A strict-correlation bound on the ground state of three electrons hopping on 8 sites of a square lattice

A finite lattice model has three spin-polarized electrons, at most one per site. The sites are A (1,0), B (0,1), C (1,1), D (2,1), E (0,2), F (1,2), G (1,3), H (2,3):

    A
  B C D
  E F
    G H

The gate-screened pair energy 200(1/r − 1/√(r² + 16)) is rounded to w = 151, 94, 55, 46, 30, 27, 24 at squared distances r² = 1, 2, 4, 5, 8, 9, 10. A trap 45r² around F gives the rounded site energies v = A 180, B 90, C 45, D 90, E 45, F 0, G 45, H 90. With n_i counting the particles on site i, the Hamiltonian is Ĥ = T + Σ v_i n_i + W, where W is the total repulsion and T hops with amplitude −t = −30 along the bonds AC, BC, BE, CD, CF, EF, FG, GH. E₀ is its lowest eigenvalue.

Bounds are rounded outwards (lower ones down, upper ones up). Gaps come from the printed numbers.

The pair energies are
   B   C   D   E   F   G   H
A 94 151  94  46  55  27  24
B    151  55 151  94  46  30
C        151  94 151  55  46
D             46  94  46  55
E                151  94  46
F                    151  94
G                        151

Upper bounds. Without hopping, a best configuration (list of occupied sites) is CEH, with repulsion 94 + 46 + 46 = 186 and site energy 180, so E₀ ≤ 366. A trial vector from diagonalizing 56 states gives E₀ ≤ 270.42, with ⟨n⟩ = A 0.04, B 0.19, C 0.47, D 0.48, E 0.72, F 0.14, G 0.54, H 0.43 (rounding makes them total 3.01). Gaps are relative to the 95.58 that hopping gains.

Lower bounds. For any potential u, Ĥ = (T + Σ (v_i + u_i) n_i) + (W − Σ u_i n_i). The first part describes free fermions, and is at least the sum of its lowest filled levels, which are rounded down here. The second is classical, and is at least its minimum over the 56 configurations.
1. Take u = 0. The filled levels sum to −39.46 + 21.01 + 35.86 = 17.41. The classical minimum is 116, at AEH. So E₀ ≥ 133.41 (gap 143%).
2. Take u = −v, which leaves bare hopping. The filled levels sum to −71.91 − 38.00 − 24.21 = −134.12. The classical minimum is 186 + 180 = 366, at CEH (tied with DEG). So E₀ ≥ 231.88 (gap 40%).
3. Take the mean field of the trial occupations, Σ_{j≠i} w_ij ⟨n_j⟩, rounded and shifted: u = (20, 81, 66, 0, 8, 187, 32, 3). The filled levels sum to 34.14 + 51.85 + 63.88 = 149.87. The classical minimum is 218 − 271 = −53, at BFH. So E₀ ≥ 96.87 (gap 182%).
4. Maximize over u, which is Kohn–Sham theory with the strictly correlated functional, and round: u = (0, 45, 107, 50, 84, 178, 82, 25). The filled levels sum to 74.78 + 89.82 + 116.19 = 280.79. The classical minimum is 173 − 203 = −30, at AFH (tied with BDF, BDG, BFH, CEG, CEH and DEG). So E₀ ≥ 250.79 (gap 21%).

Before u is rounded, mixtures of the free ground states and of the classical minima share one density, A 0.07, B 0.34, C 0.48, D 0.41, E 0.59, F 0.14, G 0.45, H 0.52 (uncertified). The determinant of the filled levels is itself a trial state, with energy at most 280.2. The gap of 19.63 has two sources: the trial vector lies 6.34 above step 4's sum of levels and 13.29 above its classical minimum. Eight of the vector's likeliest configurations are
configuration | repulsion W | Σu | W − Σu above its minimum | probability
CEH | 94 + 46 + 46 = 186 | 216 | 0 | 0.179
CEG | 94 + 55 + 94 = 243 | 273 | 0 | 0.174
DEG | 46 + 46 + 94 = 186 | 216 | 0 | 0.169
DEH | 46 + 55 + 46 = 147 | 159 | 18 | 0.116
BDG | 55 + 46 + 46 = 147 | 177 | 0 | 0.080
BDH | 55 + 30 + 55 = 140 | 120 | 50 | 0.031
BCG | 151 + 46 + 55 = 252 | 234 | 48 | 0.030
CFH | 151 + 46 + 94 = 291 | 310 | 11 | 0.023

Changing the hopping, with u optimized anew and each gap relative to that hopping's gain:
t | E₀ ≥, with u = 0 | E₀ ≥, best u | E₀ ≤ | gap
3 | 204.8 | 357.56 | 361.94 | 108%
10 | 194.6 | 331.76 | 343.04 | 49%
30 | 133.4 | 250.79 | 270.42 | 21%
100 | −155.4 | −54.77 | −27.46 | 6.9%
300 | −1037.9 | −944.90 | −914.11 | 2.4%